An SU(N) antiferromagnet on a graph of six sites and seven bonds

Each site has one of N colours A, B, …, and Pᵢⱼ swaps two sites. Enclose the lowest eigenvalue E₀ of
  (a) H = P₁₂ + P₂₃ + 3P₃₄ + 3P₃₅ + P₃₆ + 3P₄₆ + 3P₅₆, with N = 3
  (b) H = P₁₂ + P₂₃ + P₃₄ + P₃₅ + P₃₆ + P₄₆ + P₅₆, with N = 3
  (c) H = 4P₁₂ + 4P₂₃ + P₃₄ + P₃₅ + 4P₃₆ + 4P₄₆ + 4P₅₆, with N = 3
  (d) H = 2P₁₂ + 3P₂₃ + 2P₃₄ + 2P₃₅ + P₃₆ + 2P₄₆ + 2P₅₆, with N = 3

Bounds are rounded outwards (lower ones down, upper ones up). Percentages come from the rounded numbers as printed.

(a) Each swap is ±1, so E₀ ≥ −15. A group of sites is classified by Young diagrams of at most N rows, written by their row lengths. The sum of the swaps of a new site with the group equals the content of the new box, its column minus its row (Jucys and Murphy). Too few colours forbid the lowest contents. The swaps of two new sites with a group add up to their two contents minus their own swap, which must be 1 if their boxes share a row and −1 if they share a column. Split H into the left sides of
  (5/2)(P₃₄ + P₃₅ + P₄₆ + P₅₆) ≥ −5: adding 3 and 6 to {4, 5} gives at least 1 − 2 − 1 from (1, 1), −1 + 0 − 1 from (2)
  (1/2)(P₂₃ + P₃₄ + P₃₅ + P₃₆) ≥ −1: site 3's box has content at least 1 − N = −2
  (1/2)(P₃₆ + P₄₆ + P₅₆) ≥ −1: site 6's box has content at least −2
  P₁₂ + (1/2)P₂₃ ≥ −3/2
The shared terms add up: 1/2 + 1/2 = 1 for P₂₃, P₃₆; 5/2 + 1/2 = 3 for P₃₄, P₃₅, P₄₆, P₅₆. So E₀ ≥ −17/2 = −8.5.

For an upper bound, take the antisymmetric states of colours ABC on sites 1, 2 and 4; ABC on sites 3, 5 and 6. A swap is −1 within a group, and between groups its mean is the chance that the two colours agree. So ⟨H⟩ = −1 + 1/3 + 3·(1/3) + 3·(−1) − 1 + 3·(1/3) + 3·(−1) = −17/3 ≤ −5.6666.

Hence −8.5 ≤ E₀ ≤ −5.6666, a gap of 27% of the trial energy's depth below the spectrum's mean (at 5). Numerically (uncertified) E₀ ≈ −7.8409, so the upper bound has 77% of the slack.

(b) Each swap is ±1, so E₀ ≥ −7. Split H into the left sides of
  (1/2)(P₃₄ + P₃₅ + P₄₆ + P₅₆) ≥ −1: adding 3 and 6 to {4, 5} gives at least 1 − 2 − 1 from (1, 1), −1 + 0 − 1 from (2)
  (1/2)(P₂₃ + P₃₄ + P₃₅ + P₃₆) ≥ −1: site 3's box has content at least −2
  (1/2)(P₃₆ + P₄₆ + P₅₆) ≥ −1: site 6's box has content at least −2
  P₁₂ + (1/2)P₂₃ ≥ −3/2
Here 1/2 + 1/2 = 1 for P₂₃, P₃₄, P₃₅, P₄₆, P₅₆, P₃₆. So E₀ ≥ −9/2 = −4.5.

For an upper bound, take the antisymmetric states of colours AB on sites 1 and 2; ABC on sites 3, 4 and 6; A on site 5. So ⟨H⟩ = −1 + 1/3 − 1 + 1/3 − 1 − 1 + 1/3 = −3.

Hence −4.5 ≤ E₀ ≤ −3, a gap of 28% of the trial energy's depth below the spectrum's mean (at 7/3). Numerically E₀ ≈ −3.9142, so the upper bound has 61% of the slack.

(c) Each swap is ±1, so E₀ ≥ −22. Split H into the left sides of
  (1/2)(P₃₄ + P₃₅ + P₄₆ + P₅₆) ≥ −1: adding 3 and 6 to {4, 5} gives at least 1 − 2 − 1 from (1, 1), −1 + 0 − 1 from (2)
  (1/2)(P₂₃ + P₃₄ + P₃₅ + P₃₆) ≥ −1: site 3's box has content at least −2
  (7/2)(P₃₆ + P₄₆ + P₅₆) ≥ −7: site 6's box has content at least −2
  4P₁₂ + (7/2)P₂₃ ≥ −15/2
Here 7/2 + 1/2 = 4 for P₂₃; 1/2 + 1/2 = 1 for P₃₄, P₃₅; 1/2 + 7/2 = 4 for P₄₆, P₅₆, P₃₆. So E₀ ≥ −33/2 = −16.5.

For an upper bound, take the antisymmetric states of colours ABC on sites 1, 2 and 3; ABC on sites 4, 5 and 6. So ⟨H⟩ = 4·(−1) + 4·(−1) + 1/3 + 1/3 + 4·(1/3) + 4·(−1) + 4·(−1) = −14.

Hence −16.5 ≤ E₀ ≤ −14, a gap of 12% of the trial energy's depth below the spectrum's mean (at 22/3). Numerically E₀ ≈ −14.6184, so the lower bound has 75% of the slack.

(d) Each swap is ±1, so E₀ ≥ −14. Split H into the left sides of
  (3/2)(P₃₄ + P₃₅ + P₄₆ + P₅₆) ≥ −3: adding 3 and 6 to {4, 5} gives at least 1 − 2 − 1 from (1, 1), −1 + 0 − 1 from (2)
  (1/2)(P₂₃ + P₃₄ + P₃₅ + P₃₆) ≥ −1: site 3's box has content at least −2
  (1/2)(P₃₆ + P₄₆ + P₅₆) ≥ −1: site 6's box has content at least −2
  2P₁₂ + (5/2)P₂₃ ≥ −9/2
Here 5/2 + 1/2 = 3 for P₂₃; 3/2 + 1/2 = 2 for P₃₄, P₃₅, P₄₆, P₅₆; 1/2 + 1/2 = 1 for P₃₆. So E₀ ≥ −19/2 = −9.5.

For an upper bound, take the antisymmetric states of colours ABC on sites 1, 2 and 3; ABC on sites 4, 5 and 6. So ⟨H⟩ = 2·(−1) + 3·(−1) + 2·(1/3) + 2·(1/3) + 1/3 + 2·(−1) + 2·(−1) = −22/3 ≤ −7.3333.

Hence −9.5 ≤ E₀ ≤ −7.3333, a gap of 18% of the trial energy's depth below the spectrum's mean (at 14/3). Numerically E₀ ≈ −7.5344, so the lower bound has 91% of the slack.